7 repelling beads joined by 8 springs

Classical beads a to g move in three dimensions. Each of the springs ab, bc, bf, cd, ce, de, ef, eg has the energy r²/2, and each of the 21 pairs of beads adds 1/r², r being their distance. Springs can cross. Enclose the lowest energy E₀.

Bounds are rounded outwards (lower ones down, upper ones up), the best c down, and energies in other dimensions up. Gaps come from the printed bounds.

For any w > 0, 1/r² ≥ m(w) − wr²/2 with m = √(2w), and equality at w = 2/r⁴. Giving each pair a weight w leaves Σ m(w) plus a quadratic form in the positions, with the matrix Ω = L − L(w), where L is the springs' graph Laplacian and L(w) that of the weights. So Ω ⪰ 0 proves E₀ ≥ Σ m(w).

Equal weights. The degrees are 1, 3, 3, 2, 4, 2, 1, and det(λ − L) = λ(λ⁶ − 16λ⁵ + 98λ⁴ − 290λ³ + 431λ² − 302λ + 77). Its lowest nonzero root, 0.5926, must cover the eigenvalue 7w of L(w), so w = 0.08465 (rounded down) and E₀ ≥ 8.64.

Paths. There are 8, 9, 3, 1 pairs at graph distances D = 1, 2, 3, 4. Try w = c/D⁴. By Cauchy–Schwarz a pair's r² is at most D times the sum of r² along a shortest path, so it loads each spring there by c/D³, shared equally among such paths. The loads, divided by c, are
bc: 1 + 3/8 + 2/27 + (1/2)/64 = 1.4569
eg: 1 + 3/8 + 1/27 + 1/64 = 1.4277
ef: 1 + 3/8 + 1/27 + (1/2)/64 = 1.4198
ab: 1 + 2/8 + 2/27 + 1/64 = 1.3397
bf ce: 1 + 2/8 + 1/27 + (1/2)/64 = 1.2948
de: 1 + 2/8 = 1.25
cd: 1 + 1/8 + 1/27 = 1.162
Loads up to 1 keep Ω ⪰ 0, so c ≈ 0.6864. The unrounded c gives m ≈ 1.1717, 0.2929, 0.1302, 0.0732 and E₀ ≥ 12.47. Testing Ω directly allows c = 0.7609, for 13.13.

Free weights. E is convex in the Gram matrix of the beads, so its minimum in 6 dimensions is easy to find, and its unrounded distances give the best w, here rounded down.
pairs | D | r | w | m
ab | 1 | 1.290 | 0.721 | 1.20083
bc | 1 | 1.350 | 0.602 | 1.09727
bf | 1 | 1.309 | 0.681 | 1.16705
cd | 1 | 1.212 | 0.925 | 1.36015
ce | 1 | 1.298 | 0.703 | 1.18575
de | 1 | 1.283 | 0.739 | 1.21573
ef | 1 | 1.361 | 0.583 | 1.07981
eg | 1 | 1.334 | 0.632 | 1.12428
ac | 2 | 2.509 | 0.0504 | 0.31749
af | 2 | 2.433 | 0.0571 | 0.33793
bd | 2 | 2.538 | 0.0481 | 0.31016
be | 2 | 2.073 | 0.108 | 0.46476
cf | 2 | 1.665 | 0.26 | 0.72111
cg | 2 | 2.618 | 0.0425 | 0.29155
df | 2 | 2.429 | 0.0574 | 0.33882
dg | 2 | 2.172 | 0.0898 | 0.42379
fg | 2 | 2.263 | 0.0763 | 0.39064
ad | 3 | 3.721 | 0.0104 | 0.14422
ae | 3 | 3.363 | 0.0156 | 0.17664
bg | 3 | 3.313 | 0.0166 | 0.18221
ag | 4 | 4.583 | 0.00453 | 0.09518
Ω has the diagonal 0.141, 0.823, 0.417, 0.13, 1.219, 0.285, 0.138, and exact elimination finds only the positive pivots 0.141, 0.271, 0.07, 0.112, 0.005, 0.001. So E₀ ≥ 13.6253. Weights of 14 digits (<0.01 s) give 13.630606, and with the best of 150 descents in 3D,
13.630606 ≤ E₀ ≤ 13.630607.

Relative to the upper bound, the gap is 37% with equal weights, 8.5% with paths, 3.7% with the best c and under 0.0001% with free weights. The relaxed optimum spans 2 dimensions (numerically), with Σx² = 13.7, 3.34 along its principal axes. In a ground state the form ½ Σ Ω_ij x_i·x_j of the 14-digit weights can't exceed their gap, 1×10⁻⁶. Past its lowest 3, the eigenvalues of that Ω exceed 0.070, so the squared distances from a plane sum to at most 3×10⁻⁵. In 1D the best found is 17.396.